Energy bounds for the spin-½ XX chain with random bonds

An infinite chain has spins Sₙ of length ½ (ħ = 1). A bond of type A adds SˣₙSˣₙ₊₁ + SʸₙSʸₙ₊₁ to H, and one of type B adds 0.25 (SˣₙSˣₙ₊₁ + SʸₙSʸₙ₊₁). Each bond is independently A with probability 3/4. Bound the ground-state energy per site, e.

Bounds are rounded outwards (lower ones down, upper ones up). Gaps and percentages come from the printed numbers.

Share each term equally among the windows of three spins that hold it. H is the sum of the windows' operators, so e is at least the mean of their lowest levels.

bonds | frequency | operator | lowest level
AA | 9/16 | 0.5 (Sˣ₁Sˣ₂ + Sʸ₁Sʸ₂) + 0.5 (Sˣ₂Sˣ₃ + Sʸ₂Sʸ₃) | −√2/4 ≈ −0.3536
AB | 3/16 | 0.5 (Sˣ₁Sˣ₂ + Sʸ₁Sʸ₂) + 0.125 (Sˣ₂Sˣ₃ + Sʸ₂Sʸ₃) | −√17/16 ≈ −0.2577
BA | 3/16 | 0.125 (Sˣ₁Sˣ₂ + Sʸ₁Sʸ₂) + 0.5 (Sˣ₂Sˣ₃ + Sʸ₂Sʸ₃) | −√17/16 ≈ −0.2577
BB | 1/16 | 0.125 (Sˣ₁Sˣ₂ + Sʸ₁Sʸ₂) + 0.125 (Sˣ₂Sˣ₃ + Sʸ₂Sʸ₃) | −√2/16 ≈ −0.0884

So e ≥ −0.3011.

On four spins equal shares give −0.3097. Shares may depend on the word, if they still add up along the chain. These optimized and rounded ones do better:

bonds | frequency | operator | lowest level
AAA | 27/64 | 0.3 (Sˣ₁Sˣ₂ + Sʸ₁Sʸ₂) + 0.4 (Sˣ₂Sˣ₃ + Sʸ₂Sʸ₃) + 0.3 (Sˣ₃Sˣ₄ + Sʸ₃Sʸ₄) | −√13/10 ≈ −0.3606
AAB | 9/64 | 0.3 (Sˣ₁Sˣ₂ + Sʸ₁Sʸ₂) + 0.6 (Sˣ₂Sˣ₃ + Sʸ₂Sʸ₃) + 0.05 (Sˣ₃Sˣ₄ + Sʸ₃Sʸ₄) | −√193/40 ≈ −0.3473
ABA | 9/64 | 0.1 (Sˣ₁Sˣ₂ + Sʸ₁Sʸ₂) + 0.1 (Sˣ₂Sˣ₃ + Sʸ₂Sʸ₃) + 0.1 (Sˣ₃Sˣ₄ + Sʸ₃Sʸ₄) | −√5/20 ≈ −0.1118
ABB | 3/64 | 0.1 (Sˣ₁Sˣ₂ + Sʸ₁Sʸ₂) + 0.2 (Sˣ₂Sˣ₃ + Sʸ₂Sʸ₃) + 0.05 (Sˣ₃Sˣ₄ + Sʸ₃Sʸ₄) | −0.125
BAA | 9/64 | 0.1 (Sˣ₁Sˣ₂ + Sʸ₁Sʸ₂) + 0.6 (Sˣ₂Sˣ₃ + Sʸ₂Sʸ₃) + 0.3 (Sˣ₃Sˣ₄ + Sʸ₃Sʸ₄) | −√13/10 ≈ −0.3606
BAB | 3/64 | 0.1 (Sˣ₁Sˣ₂ + Sʸ₁Sʸ₂) + 0.8 (Sˣ₂Sˣ₃ + Sʸ₂Sʸ₃) + 0.05 (Sˣ₃Sˣ₄ + Sʸ₃Sʸ₄) | −√265/40 ≈ −0.4070
BBA | 3/64 | 0.1 (Sˣ₂Sˣ₃ + Sʸ₂Sʸ₃) + 0.1 (Sˣ₃Sˣ₄ + Sʸ₃Sʸ₄) | −√2/20 ≈ −0.0707
BBB | 1/64 | 0.2 (Sˣ₂Sˣ₃ + Sʸ₂Sʸ₃) + 0.05 (Sˣ₃Sˣ₄ + Sʸ₃Sʸ₄) | −√17/40 ≈ −0.1031

So e ≥ −0.2973.

From above, cut the chain into blocks in symmetrized ground states, so that cut bonds average to zero. For example, open blocks have ground energies −0.500 for A, −0.125 for B, −1.118 for AAA, −0.800 for AAB, −1.008 for ABA, −0.637 for ABB, −0.559 for BAB and −0.280 for BBB. Cuts chosen from left to right, each after seeing the bonds of the longest allowed block and the next bond, give e ≤ −0.217 for blocks of up to 2 spins, −0.247 for 4, −0.258 for 6, −0.263 for 8 and −0.266 for 10.

In the optimized lower bounds below, each window may pass to the next any operator on their common spins, which can beat the shares printed above. A gap is the distance to −0.266, as a fraction of |e| ≈ 0.266.

spins | words | equal shares | gap | optimized | gap | time
3 | 4 | −0.3011 | 13% | −0.3011 | 13% | 0.1 s
4 | 8 | −0.3097 | 16% | −0.296 | 11% | 0.5 s
5 | 16 | −0.291 | 9.4% | −0.282 | 6.0% | 2 s
6 | 32 | −0.293 | 10% | −0.281 | 5.6% | 14 s

Hence −0.281 ≤ e ≤ −0.266. The lower bound comes from the optimized windows of six spins in this table, by a separate certificate that is not printed. As an uncertified estimate, a matrix-product state on a typical sample of 1500 bonds has −0.271 per site, which suggests that roughly 33% of this gap is the upper bound's.